Ising model on the breathing kagome lattice, with J₁, J₂, J₄ and Y

The infinite breathing kagome lattice has sites (0,0), (2,0), (0,2), repeated with periods (5,0) and (0,5), with metric R² = x² + xy + y². Each site has a spin σ = ±1, and H = Σ J σᵢσⱼ + Σ Y σᵢσⱼσₖσₗ, counting each pair once, with couplings labelled by symmetry class. Y acts on every image of the 4-site cluster (−3,0), (0,0), (2,0), (0,2) (2 per site).

class | R² | example | pairs per site
1 | 4 | (0,0) to (2,0) | 1
2 | 9 | (−3,0) to (0,0) | 1
4 | 25 | (0,0) to (5,0) | 2

Bound the ground-state energy per site, E₀, for (J₁, J₂, J₄, Y) = (4, −1, 4, 2), (5, 3, 2, 1), (3, −1, −1, 1) and (3, −3, 3, −1).

With spatial averages C = ⟨σᵢσⱼ⟩ and U = ⟨σᵢσⱼσₖσₗ⟩, the energy per site is E = J₁C₁ + J₂C₂ + 2J₄C₄ + 2YU. An inequality that holds in every state of a small cluster can be averaged over all the cluster's symmetry images. That makes it a linear constraint on these moments in any configuration, periodic or not. Below, a, b, c, … are the values on a cluster's sites, in order, and brackets give the classes of their pairs. Each step adds a constraint that the last optimum violates, and minimizes E again. The steps were picked from a wider search, with the final certificate known.

For (4, −1, 4, 2), E = 4C₁ − C₂ + 8C₄ + 4U. Term by term, E ≥ −17 at the moments (C₁, C₂, C₄, U) = (−1, 1, −1, −1).
On the equilateral triangle a (0,0), b (2,0), c (0,2) [all pairs in class 1], ⟨(a+b+c)²⟩ = 3 + 6C₁ ≥ 1, as the sum is odd, so L₁ = 1 + 3C₁ ≥ 0. It was −2 at the last optimum; now linear programming gives E ≥ −43/3 at (−1/3, 1, −1, −1).
On the straight row a (−3,0), b (0,0), c (2,0) [bc in class 1; ab in 2; ac in 4], (a−b+c)² ≥ 1 gives L₂ = 1 − C₁ − C₂ + C₄ ≥ 0. It was −2/3; now E ≥ −41/3 at (−1/3, 1/3, −1, −1).
On a (0,−3), b (−3,0), c (2,0), d (0,2) [cd in 1; ab in 2; bc, da in 4], one of a = b, b ≠ c, c ≠ d, d ≠ a must fail. Their failure rates obey (1 − C₂)/2 + 2(1 + C₄)/2 + (1 + C₁)/2 ≥ 1, or L₃ = 2 + C₁ − C₂ + 2C₄ ≥ 0. It was −2/3; now E ≥ −13 at (−1/3, −1/3, −1, −1).
On the sites of L₂, (a+b+c)² ≥ 1 gives L₄ = 1 + C₁ + C₂ + C₄ ≥ 0. It was −2/3; now E ≥ −12 at (0, 0, −1, −1).
On a (−3,0), b (0,0), c (2,0), d (0,2), add these lines, whose means follow the arrows:
  bd → C₁
  ac → C₄
  abcd → U
Over 2⁴ states the least sum is −1, so L₅ = 1 + C₁ + C₄ + U ≥ 0. It was −1; now E ≥ −8 at (0, 0, −1, 0).
The certificate is E + 8 = (1/2)L₂ + (1/2)L₃ + 4L₅ + (5/2)(1 + C₄), in which no term is negative. From above, a search of periodic cells suggests σ = −1 only at (0,0), (2,0), (0,2), (5,2), (2,5), (5,5), with periods (10,0), (0,10) (12-site cell). Per cell 6 of 12, 6 of 12 and 24 of 24 pairs are antiparallel, which matches the optimum, so E₀ = −8.
Relative to the ordering energy (a uniformly random configuration’s energy minus this one’s), 8, the gap went 113%, 79%, 71%, 63%, 50%, 0, and dropping one constraint reopens it to 13% (L₂), 4.2% (L₃) or 50% (L₅). For general couplings the multipliers are (2Y − J₁ − J₂)/2 on L₂, (J₁ − J₂ − 2Y)/2 on L₃, 2Y on L₅ and (3J₂ + 4J₄ − J₁ − 2Y)/2 on (1 + C₄). Varying Y alone, the proof holds for 3/2 ≤ Y ≤ 5/2.

For (5, 3, 2, 1), E = 5C₁ + 3C₂ + 4C₄ + 2U. With L₁ to L₅, E ≥ −16/3 at (−1/3, −1, 1/3, −1).
On (0,−3), (−3,0), (0,0) [all pairs in class 2], (a+b+c)² ≥ 1 gives L₆ = 1 + 3C₂ ≥ 0. It was −2; now E ≥ −14/3 at (−1/3, −1/3, −1/3, −1/3).
The certificate is E + 14/3 = (1/3)L₁ + 2L₄ + 2L₅ + (1/3)L₆. Take σ = +1 only where x − y ≡ 0, 7, 8 mod 15 (9-site cell). Per cell 6 of 9, 6 of 9 and 12 of 18 pairs are antiparallel, which matches the optimum, so E₀ = −14/3.
Relative to the ordering energy, 14/3, the gap went 14%, 0, and dropping one constraint reopens it to 14% (L₁), 29% (L₄), 38% (L₅) or 14% (L₆). The simpler choice of σ = −1 only where 2x + y ≡ 0, 2, 9 mod 10 (6-site cell) has moments (−1/3, −1/3, −1/3, 1/3), so the certificate's nonzero term is L₅ = 2/3, and it lies 2·(2/3) = 4/3 above the lower bound.

For (3, −1, −1, 1), E = 3C₁ − C₂ − 2C₄ + 2U. With L₁ to L₆, E ≥ −6 at (−1/3, 1, 1, −1).
On the sites of L₂, (b+c−a)² ≥ 1 gives L₇ = 1 + C₁ − C₂ − C₄ ≥ 0. It was −4/3; now E ≥ −14/3 at (−1/3, −1/3, 1, −1).
On the sites of L₅, add:
  −bd → −C₁
  −ac → −C₄
  abcd → U
Over 2⁴ states the least sum is −1, so L₈ = 1 − C₁ − C₄ + U ≥ 0. It was −2/3; now E ≥ −4 at (−1/3, 1/3, 1/3, −1).
On a (0,−3), b (−3,0), c (0,0), d (2,0), e (0,2), add:
  ab → C₂
  acde + bcde → 2U
Over 2⁵ states the least sum is −1, so L₉ = 1 + C₂ + 2U ≥ 0. It was −2/3; now E ≥ −10/3 at (−1/3, 5/9, 1/9, −7/9).
The certificate is E + 10/3 = (1/3)L₁ + 2L₇ + L₉. Take σ = +1 only where x ≡ 2 mod 5 (3-site cell). Per cell 2 of 3, 2 of 3 and 0 of 6 pairs are antiparallel, and the moments are (−1/3, −1/3, 1, −1/3), so E₀ = −10/3.
Relative to the ordering energy, 10/3, the gap went 80%, 40%, 20%, 0, and dropping one constraint reopens it to 20% (L₁), 40% (L₇) or 20% (L₉).

For (3, −3, 3, −1), E = 3C₁ − 3C₂ + 6C₄ − 2U. With L₁ to L₉, E ≥ −8 at (−1/3, 1, −1/3, 1).
On the sites of L₉, add:
  2de − 2(cd + ce) → −2C₁
  −(ac + bc) − 2ab → −4C₂
  2(ae + bd) → 4C₄
  −(acde + bcde) → −2U
Over 2⁵ states the least sum is −4, so L₁₀ = 2 − C₁ − 2C₂ + 2C₄ − U ≥ 0. It was −4/3; now E ≥ −64/9 at (−1/3, 1/9, −7/9, 5/9).
On a (0,0), b (2,0), c (5,0), d (7,0), e (0,2), f (5,2), g (0,7), add:
  ab + cd → 2C₁
  ac + bd + eg + fg → 4C₄
  2ad − (ag + dg) → 0, in a further class 6′, with R² = 49
  −(abce + bcdf) → −2U
Over 2⁷ states the least sum is −4, so L₁₁ = 2 + C₁ + 2C₄ − U ≥ 0. It was −4/9; now E ≥ −20/3 at (−1/3, 1/3, −2/3, 1/3).
The certificate is E + 20/3 = (2/3)L₁ + L₃ + L₁₀ + L₁₁. Take σ = −1 only at (0,−3), (0,0), (2,0), (5,2), (2,5), (5,5), with periods (10,0), (0,10) (12-site cell). Per cell 8 of 12, 4 of 12 and 20 of 24 pairs are antiparallel, which matches the optimum, so E₀ = −20/3.
Relative to the ordering energy, 20/3, the gap went 20%, 6.7%, 0, and dropping one constraint reopens it to 10% (L₁), 3.3% (L₃), 20% (L₁₀) or 6.7% (L₁₁). In this structure (5,7) and (0,7) and their periodic copies can each change at no cost, and no two share a term, so the residual entropy is at least (1/6) ln 2 per site.

The searches whose results were kept took 0.7 s.